Is there a gap in a qutrit chain with the moves 01 ↔ 02, 11 ↔ 22 and 12 ↔ 21?

Each site of an infinite chain has the states |0⟩, |1⟩, |2⟩, and H = Σhᵢ, where hᵢ acts on 2 consecutive sites as P₁ + P₂ + P₃ + P₄, with orthogonal projectors on
P₁: 2|01⟩ − |02⟩
P₂: |11⟩ − |22⟩
P₃: |12⟩ + 2|21⟩
P₄: the span of |10⟩, |20⟩
Bound Δ, the infimum of the positive spectrum over all finite defects and domain walls between zero-energy states.

All bounds are rounded outwards (lower ones down, upper ones up). The percentage width comes from the printed bounds, as does the percentage after “at least”, which is rounded down.

The moves conserve the count N(1) + N(2). Up to period 3, the repeating pattern on which no term acts is 0.

Upper bounds. H maps a finite defect in such patterns only to other shapes and positions of it, and any positive level among these is at least Δ. A search of hundreds of defects for low levels gave these examples:
- …000 101 000…, …000 201 000…, …000 102 000… and …000 202 000… form a closed class, which stays in place. On it 5H = [[18,−2,−2,0], [−2,15,0,−2], [−2,0,15,−2], [0,−2,−2,12]]. Here the lowest level is 2.
- …000 11 000…, …000 21 000…, …000 22 000… and …000 12 000… form a closed class, which stays in place. On it 10H = [[23,−4,−5,0], [−4,20,0,4], [−5,0,17,−4], [0,4,−4,20]]. Here the lowest level is at most 1.249, a root of 250x⁴ − 2000x³ + 5795x² − 7180x + 3216.
- …000 1 000… and …000 2 000… form a closed class, which stays in place. On it 5H = [[9,−2], [−2,6]]. Here the lowest level is 1.

On 3 sites, h₁+h₂ splits the strings on which it acts into connected classes:
001 002: [[4,−2], [−2,1]]/5, eigenvalues 0, 1
010 020 (and 4 more with this spectrum): [[9,−2], [−2,6]]/5, eigenvalues 1, 2
011 012 021 022: [[13,0,−4,−5], [0,10,4,−4], [−4,4,10,0], [−5,−4,0,7]]/10, characteristic polynomial 250x⁴ − 1000x³ + 1295x² − 590x + 81, eigenvalues 0.248, 0.495, 1.50, 1.75
100 (and 1 more with this spectrum): 1
111 122 212 221 (and 1 more with this spectrum): [[10,−5,0,−5], [−5,7,4,0], [0,4,10,4], [−5,0,4,13]]/10, characteristic polynomial (x − 1)²(100x² − 200x + 9), eigenvalues (10 − √91)/10, 1 (×2), (10 + √91)/10

A short certificate, checked exactly, is M = 0.8{h₁,h₂} + 0.2{h₃,h₄} + 0.6{h₁,h₃} + 0.4{h₂,h₄} + {h₁,h₄} + ΣᵢΣ_P aᵢ(P) Pᵢ ≥ 0, where h = ΣP:
projector | a₁, a₂, a₃, a₄ | 1 − Σa
P₁ | 0.6, 0.02, 0.2, 0.04 | 0.14
P₂ | 0.2, 0.05, 0, 0.61 | 0.14
P₃ | −0.1, 0.4, 0.45, 0.11 | 0.14
P₄ | 0.2, 0.2, 0.4, 0.06 | 0.14
The anticommutators have total weight 1 at each distance up to 3, as in H², and farther terms commute and have products ≥ 0. So the translates of M add up to at most H² − 0.14H, and Δ ≥ 0.14.

Lower bounds. Let εₘ be the least nonzero level of m consecutive terms with open ends. Terms more than 1 apart commute, so their products are ≥ 0, and ‖h‖ ≤ 1. Squaring the block and adding its translates, as Knabe did, then gives Δ ≥ (mεₘ − 1)/(m − 1). Gosset and Mozgunov's weights j(m + 1 − j) on the terms give (ε₇ − 1/12) at m = 7. More flexibly, a semidefinite program makes Σᵢⱼhᵢhⱼ/(m − |i − j|) − γΣhᵢ/m + Y⊗1 − 1⊗Y ≥ 0 on the block, where Y acts on the excited states of m − 1 terms, within each class of strings that they connect. Over all translates Y cancels and only distant products are missing, so H² ≥ γH and Δ ≥ γ.
m | largest matrix | εₘ ≥ | in the class of | Knabe | Gosset–Mozgunov | unknowns in Y | γ | seconds
2 | 4 | 0.0460 | 111 | none | none | 5 | fails (≈ −0.91) | 0.03
3 | 8 | 0.0944 | 1111 | none | none | 48 | 0.199 | 0.1
4 | 16 | 0.1430 | 11111 | none | none | 225 | 0.311 | 0.3
5 | 32 | 0.1916 | 111111 | none | 0.0533 | 1056 | 0.408 | 1
6 | 64 | 0.2402 | 1111111 | 0.0882 | 0.137 | 5049 | 0.506 | 42
7 | 128 | 0.2481 | 00000011 | 0.122 | 0.164 | – | not run | 0.6

What mattered at m = 5. Each version of that inequality is limited by a worst block state (uncertified), whose products at distance 0, 1, … add up to about the best γ, in units of its energy. With Y = 0 it has 11, 26, 26, 26, 11% of its energy on successive terms (averaged over degenerate states), whereas Y forces equal shares.
version | % of its energy in the leading parts of h | products by distance | γ
Y = 0 | P₃: 85, P₂: 15 | 1.0000, −1.0811, 0.0510, 0.0596, 0.0203 | 0.0498
no products beyond distance 1 | P₃: 98, P₂: 2 | 1.000, −0.835 | 0.164
full | P₃: 99, P₂: 1 | 1.000, −0.824, 0.066, 0.107, 0.059 | 0.408

So 0.506 ≤ Δ ≤ 1, a width of 49% of the upper bound. The level ε₇ ≤ 0.2482, with ≈0, ≈0, ≈0, ≈0, ≈0, 50, 50% of its energy on successive terms, lies at least 50% below Δ: the ends put it inside the bulk gap.